Moment hierarchy for a compass-type model on the J₁–J₂ kagome lattice, K = (1, 0.8)

Spins 1/2 with Pauli matrices σ = (X, Y, Z) sit on the infinite J₁–J₂ kagome lattice. Its 2D cell has three sites (A1 to A3), and A2(−1,1) is A2 shifted by (−1,1) cells. Each cell's twelve bonds form two symmetry classes:
class 1, K₁ = 1: x-bonds A1–A2(−1,1), A1–A3(0,1), A2–A3(1,0); y-bonds A1–A2, A1–A3, A2–A3 (first neighbours, making a connected net)
class 2, K₂ = 0.8: x-bonds A1–A2(0,1), A1–A3(1,0), A2–A3(1,−1); y-bonds A1–A2(−1,0), A1–A3(−1,1), A2–A3(0,1) (second neighbours, making separate nets)
H = Σ K σᵞᵢσᵞⱼ counts each bond once. Here γ is the bond's own axis. Bound the ground-state energy per site, e.

Bounds and proved ranges are rounded outwards (lower ends down, upper ends up), and a tiny safety margin can shift even round values. Gaps and percentages come from the printed numbers.

Let k₁, k₂ be the means of ⟨σᵞσᵞ⟩ over each class. Then e = 2k₁ + 1.6 k₂. A symmetry that permutes the bonds' axes permutes X, Y and Z with them, by a rotation that includes time reversal if the permutation is odd. A site's half of its bonds splits by axis into anticommuting sums, with norms (1.8, 1.8) at A1. Their squares add, so e ≥ −√(1.8² + 1.8²) ≥ −2.5456.

Any state bounds e from above. These repeat a unit along the given cell vectors, perhaps with commuting or disjoint gates on top, so that interval arithmetic can evaluate them on the infinite lattice.
optimized unit | repeated by | e ≤
three unentangled spins | (1,0) (0,1) | −0.9 + 10⁻⁶
three spins with 12 commuting gates exp(−iθSᶻSᶻ), one a bond, in local axes | (1,0) (0,1) | −0.9842
one 12-site cluster | (2,−2) (1,1) | −0.9861
one 12-site cluster joined by three 4-site gates | (2,−2) (1,1) | −1.0010

The matrix ⟨P†Q⟩ over any list of operators is positive semidefinite in every state. A ground state averaged over symmetries keeps its energy, so entries can be equated under translations and 6 point operations, and many vanish or coincide by spin symmetries and time reversal. Optimizing over the remaining entries, or moments, is a semidefinite program, whose dual certificate is verified in interval arithmetic. The list is centred on A1, with 1 included, and reach is the sum of an operator's sites' distances from the centre, in bonds. For example, with A1, A3(0,1), A2, A2(0,1) as sites 0 to 3, the matrix's real part includes
P \ Q | X₀ | X₁ | X₃ | iZ₀Y₂
X₀ | 1 | k₁ | k₂ | k₁
X₁ | k₁ | 1 | ⟨X₁X₃⟩ | 0
X₃ | k₂ | ⟨X₁X₃⟩ | 1 | 0
iZ₀Y₂ | k₁ | 0 | 0 | 1

rung | operators added (how many) | moments | e ≥ | relative gap to −1.0010 | uncertified k₁, k₂ | seconds
1 | X, Y, Z to reach 1 (27); H's own bond strings to reach 1 (8) | 25 | −1.4054 | 40% | −0.39, −0.39 | <0.1
2 | X, Y, Z to reach 3 (201); H's own bond strings to reach 3 (54) | 410 | −1.2001 | 20% | −0.33, −0.33 | 0.2
3 | other Pauli strings on bonds to reach 2 (144) | 1260 | −1.2001 | 20% | −0.33, −0.33 | 0.7
4 | H's own bond strings to reach 4 (90) | 1595 | −1.2001 | 20% | −0.33, −0.33 | 1

Starting from rung 3's −1.2001, each group of operators is either dropped or extended by one shell, and the extensions' gains were used to choose rung 4:
operators | e ≥ if dropped | next reach (how many) | moments | e ≥ if extended
X, Y, Z | −1.2001 | 4 (351) | 1422 | −1.2001
H's own bond strings | −1.2411 | 4 (90) | 1595 | −1.2001
other Pauli strings on bonds | −1.2001 | not run | – | –
Dropping H's own bond strings costs most, 0.041 or 21% of that rung's gap.

Rung 2 raises the −2.5456 found by hand to −1.2001, with a separate certificate that isn't printed. So −1.2001 ≤ e ≤ −1.0010, which is 0.1010 to 0.3001 below the unentangled state's −0.9. Diagonalizing 12 sites with periods (2,0) (0,2) gives an uncertified −1.0445. Minimizing and maximizing a mean under rung 3 and e ≤ −1.0010 bounds it too.
symmetry-averaged mean | rung 4, uncertified | best trial state | proved range
k₁ | −0.333 | −0.284 | −0.334 to −0.233
k₂ | −0.333 | −0.271 | −0.334 to −0.208

At other values of K₂, rung 3 and a state with commuting gates, its repeating unit and angles chosen afresh for each row, give these bounds, beside the rung's uncertified means:
K₂ | e ≥ | e ≤ | relative gap | k₁ | k₂
0.2 | −0.8001 | −0.6767 | 18% | −0.33 | −0.33
0.4 | −0.9334 | −0.7756 | 20% | −0.33 | −0.33
0.6 | −1.0667 | −0.8785 | 21% | −0.33 | −0.33
1 | −1.3334 | −1.0919 | 22% | −0.33 | −0.33
1.2 | −1.4667 | −1.2010 | 22% | −0.33 | −0.33
1.6 | −1.7334 | −1.4224 | 22% | −0.33 | −0.33